Certified correlations of the spin-(1, ½) XYZ chain

Each cell n ∈ ℤ has spins aₙ and bₙ of lengths 1 and ½ (ħ = 1), and

H = Σₙ [−aˣₙbˣₙ − bˣₙaˣₙ₊₁ − 0.5 (aʸₙbʸₙ + bʸₙaʸₙ₊₁) − 0.2 (aᶻₙbᶻₙ + bᶻₙaᶻₙ₊₁)].

Bound the mean of O = aᶻₙbᶻₙ, averaged over n, in every ground state, and then other correlations.

Bounds, including those on probabilities, are rounded outwards (lower ones down, upper ones up). Widths and probabilities come from the printed bounds.

The spectrum of O runs from −0.5 to 0.5. A matrix-product state of bond dimension χ = 16 has energy at most U = −1.012204 per cell. A ground state of H is a trial state for H + tΣₙO, so if that operator's energy is at least L(t), then t⟨O⟩ ≥ L(t) − U.

For t = 0.25, that operator is the sum of the translates of

K = −0.2 aˣ₁bˣ₁ − 0.8 aˣ₂bˣ₂ − 0.95 bˣ₁aˣ₂ − 0.05 bˣ₂aˣ₃ − 0.15 aʸ₁bʸ₁ − 0.35 aʸ₂bʸ₂ − 0.4 bʸ₁aʸ₂ − 0.1 bʸ₂aʸ₃ + 0.15 aᶻ₁bᶻ₁ − 0.1 aᶻ₂bᶻ₂ − 0.25 bᶻ₁aᶻ₂ + 0.05 bᶻ₂aᶻ₃.

The sectors of K begin at −1.0273 for even parity under Π(−1)^(s − m) and −1.0271 for odd. So ⟨O⟩ ≥ (−1.028 + 1.012204)/0.25 ≥ −0.064.

For t = −0.25, take

K = −aˣ₁bˣ₁ − bˣ₁aˣ₂ − 0.5 aʸ₁bʸ₁ − 0.5 bʸ₁aʸ₂ − 0.45 aᶻ₁bᶻ₁ − 0.2 bᶻ₁aᶻ₂.

The sectors of K begin at −1.009 for even parity and −1.009 for odd. So ⟨O⟩ ≤ (−1.009 + 1.012204)/(−0.25) ≤ −0.012.

Averaged over translations, any state's density matrix on the consecutive sites a₁, b₁, a₂, b₂, a₃, b₃ (written a₁…b₃) has equal marginals on its first and last four spins. Minimizing the energy over all such matrices, at round values of t picked with hindsight from the optimization below, gives:

t | L(t) | ⟨O⟩
−0.05 | −1.01044 | ≤ −0.0352
−0.02 | −1.011484 | ≤ −0.0360
−0.01 | −1.011858 | ≤ −0.0346
0.01 | −1.012644 | ≥ −0.0440
0.02 | −1.013054 | ≥ −0.0425
0.05 | −1.01436 | ≥ −0.0432

With t optimized for each side, and shown rounded, the interval closes as follows. Each row rests on separate certificates, which are not printed. Widths are fractions of the operator's spectral range.

best cluster tried of each length, by L(0) | L(0) | best t (lower, upper) | ⟨O⟩ | width | time
a₁b₁a₂ | −1.0171 | 0.30, −0.24 | −0.083 to −0.019 | 6.4% | 0.04 s
a₁…b₂ | −1.0141 | 0.168, −0.16 | −0.068 to −0.022 | 4.6% | 0.07 s
a₁…a₃ | −1.01243 | 0.060, −0.059 | −0.048 to −0.032 | 1.6% | 0.3 s
a₁…b₃ | −1.012245 | 0.0257, −0.0256 | −0.0424 to −0.0361 | 0.63% | 1 s

Without any U, a₁…b₃ allows −0.5 to 0.5; with U = −0.99999 (χ = 1), −0.094 to 0.017.

The same method bounds other means. The last two columns, from the density matrix that gives L(0) and from the trial state, are uncertified.

operator | spectral range | proved on a₁…b₃ | width | at L(0) | trial state
aˣₙbˣₙ | 1 | 0.4917 to 0.4937 | 0.20% | 0.4927 | 0.4928
aʸₙbʸₙ | 1 | 0.0391 to 0.0460 | 0.69% | 0.0425 | 0.0422
aᶻₙbᶻₙ | 1 | −0.0424 to −0.0361 | 0.63% | −0.0393 | −0.0392
(aᶻₙ)² | 1 | 0.4844 to 0.4936 | 0.92% | 0.4890 | 0.4891
aˣₙaˣₙ₊₁ | 2 | 0.9829 to 0.9868 | 0.20% | 0.9849 | 0.9851
aᶻₙaᶻₙ₊₁ | 2 | −0.0163 to −0.0074 | 0.45% | −0.0118 | −0.0113
aʸₙaʸₙ₊₁ | 2 | 0.015 to 0.027 | 0.60% | 0.021 | 0.019
bˣₙbˣₙ₊₁ | 0.5 | 0.2424 to 0.2441 | 0.34% | 0.2433 | 0.2433
bᶻₙbᶻₙ₊₁ | 0.5 | −0.0036 to −0.0004 | 0.64% | −0.0020 | −0.0020

These averages over n have consequences. The term −0.2 aᶻₙbᶻₙ has a positive mean energy, at least 0.0072. The spin aₙ has z component 0 with mean probability 50.6 to 51.6%.